Finite-size gap criteria for a 4-state chain with a matrix-product ground state

On an infinite chain with the states |0⟩, |1⟩, |2⟩, |3⟩, Ω has amplitudes ⋯A(s₁)A(s₂)⋯, where
A(0) = [[1,−1], [0,1]]
A(1) = [[0,1], [0,0]]
A(2) = [[0,1], [1,0]]
A(3) = [[0,2], [0,1]]
In H = Σhᵢ, each h projects 2 adjacent sites on the kernel of their density matrix in Ω. Bound the bulk gap Δ.

All bounds are rounded outwards (lower ones down, upper ones up). The percentage width comes from the printed bounds, as does the factor after “at least”, which is rounded down.

The entries of A(s₁)A(s₂) give the 2-site states that occur in Ω:
(1,1): |00⟩ − |02⟩ + |12⟩ + |22⟩ + 2|32⟩
(1,2): −2|00⟩ + |01⟩ + |02⟩ + |03⟩ + |10⟩ + |13⟩ + |20⟩ + |23⟩ + 2|30⟩ + 2|33⟩
(2,1): |02⟩ + |20⟩ + |32⟩
(2,2): |00⟩ + |03⟩ − |20⟩ + |21⟩ + |22⟩ + 2|23⟩ + |30⟩ + |33⟩
They span 4 of 16 dimensions. Products of length 1 span all 2×2 matrices and 2 sites have exactly 4 zero-energy states. So on any longer stretch those differ only by their end indices, and Ω is the infinite chain's only one. The range of h is the orthogonal complement, spanned by these vectors:
|11⟩
|31⟩
|01⟩ − |10⟩; |01⟩ − |13⟩; |30⟩ − |33⟩; |01⟩ − |03⟩ + |21⟩; |01⟩ + |03⟩ − |30⟩; |12⟩ + |21⟩ − |22⟩; |00⟩ + |10⟩ + |13⟩ − |22⟩; |01⟩ − |21⟩ + |23⟩ − |30⟩; |02⟩ + |12⟩ − |20⟩ − |21⟩; |00⟩ + |10⟩ + |12⟩ + |20⟩ − |32⟩

H² is H plus anticommutators, and only those of overlapping terms can be negative. Projectors obey {h₁,h₂} ≥ −c(h₁ + h₂), where c² is the largest eigenvalue x < 1 of h₁h₂. Its distinct blocks with such an x above 0:
On the 62 states connected to |000⟩ h₁ and h₂ have ranks 46 and 46; x = 0.302
So c ≤ 0.55: H² ≥ (1 − 2c)H has coefficient −0.1 and fails.

Finite-size criteria. Let εₘ be the least nonzero level of m consecutive terms. Here ε₄ ≥ 0.2686, so for weights wⱼ the translates of (Σwⱼhⱼ)² sum to at least ε₄(Σwⱼ)²H/4, by Cauchy–Schwarz. That sum counts the products of terms n apart with weight qₙ = Σwⱼwⱼ₊ₙ. Compared with q₁H², it lacks only products of commuting terms, which are ≥ 0, and h² = h bounds its excess.
Knabe's flat weights: w = (1, 1, 1, 1), q = (4, 3, 2, 1), so 3H² + H ≥ (4²/4)·0.2686H, and Δ ≥ 0.0248.
Gosset and Mozgunov's j(m + 1 − j): w = (2, 3, 3, 2), q = (26, 21, 12, 4), so 21H² + 5H ≥ (10²/4)·0.2686H, and Δ ≥ 0.0816.

The transfer map E(X) = ΣA(s)XA(s)ᵀ is [[1,−1,−1,7], [0,1,1,1], [0,1,1,1], [1,0,0,2]] on X₁₁,X₁₂,X₂₁,X₂₂. From x(x − 4)(x² − x − 3) = 0 its top eigenvalue is λ = 4, with left eigenvector L = [[2,−1], [−1,6]] and right R = [[4,1], [1,2]]. The next in modulus is 2.30, so the correlation length is 1.81.

One site has density matrix [[22,−4,−1,5], [−4,4,3,6], [−1,3,26,10], [5,6,10,20]]/72. A single mode Σₓe^(ikx)(Oₓ − ⟨O⟩)Ω is orthogonal to Ω, so Δ is at most its energy f/S, where f and S are the Fourier sums over all x of ⟨O₀†HOₓ⟩ and of the connected Cₓ = ⟨O₀†Oₓ⟩. Cₓ and S come from unrounded values. The 9 best distinct bounds from the |s⟩⟨t|, with k the best multiple of π/2 or π/3 for each O:
O | ⟨O⟩ | C₀, C₁, C₂ | f | k | S | Δ ≤
|0⟩⟨0| | 11/36 | 275/1296, 2/81, 7/648 | 0.29670 + (41/4140) cos k | 0 | 0.31644 | 0.969
|0⟩⟨1| | −1/18 | 17/324, 7/648, 31/10368 | 0.0583 + 0.0140 cos k | 0 | 509/5832 | 0.829
|0⟩⟨2| | −1/72 | 0.361, 413/5184, 7/162 | 0.447 + 0.0458 cos k | 0 | 0.721 | 0.684
|0⟩⟨3| | 5/72 | 0.273, 227/5184, 0.00993 | 0.355 + (331/5175) cos k | 0 | 0.408 | 1.03
|2⟩⟨0| | −1/72 | 0.305, 413/5184, 7/162 | 0.316 + 0.0363 cos k | 0 | 0.666 | 0.529
|2⟩⟨2| | 13/36 | 299/1296, −11/162, 29/1296 | 0.255 − 0.0544 cos k | π | 353/816 | 0.716
|2⟩⟨3| | 5/36 | 335/1296, 49/2592, 71/5184 | 0.361 − 0.0340 cos k | 0 | 0.358 | 0.914
|3⟩⟨1| | 1/12 | 7/144, −1/144, 1/288 | 0.06115 − 0.003268 cos k | π | 175/2448 | 0.902
|3⟩⟨3| | 5/18 | 65/324, −5/648, 35/1296 | 229/1035 − 0.0252 cos k | 0 | 805/2916 | 0.711
Optimizing a plane wave of one tensor B that replaces the A's on 1, 2, 3, 4 sites (12, 48, 192, 768 parameters, 5 s) gives Δ ≤ 0.1270, 0.1260, 0.1260, 0.1260 at k = 0.

The lower bounds from each length follow. A semidefinite program also finds a γ for which H² − γH splits into positive m-term pieces and positive distant products, so Δ ≥ γ.
m | largest matrix | εₘ ≥ | Knabe | Gosset–Mozgunov | unknowns in the program | γ | seconds
2 | 62 | 0.4503 | none | none | 57 | 0.0616 | 0.06
3 | 254 | 0.3433 | 0.0149 | 0.0601 | 1713 | 0.1174 | 4
4 | 1022 | 0.2686 | 0.0248 | 0.0816 | – | not run | 0.9

So 0.1174 ≤ Δ ≤ 0.1260, a width of 6.8% of the upper bound. The level ε₄ exceeds Δ by a factor of at least 2.1.

Multiplying A(2) by t and rebuilding h gives these brackets, from γ on 3 terms and B on 3 sites:
t | correlation length | Δ
1/3 | 1.79 | 0.0913 to 0.113
1/2 | 1.74 | 0.117 to 0.128
1 | 1.81 | 0.117 to 0.126
2 | 2.79 | 0.0439 to 0.0582
3 | 4.54 | 0.00384 to 0.0194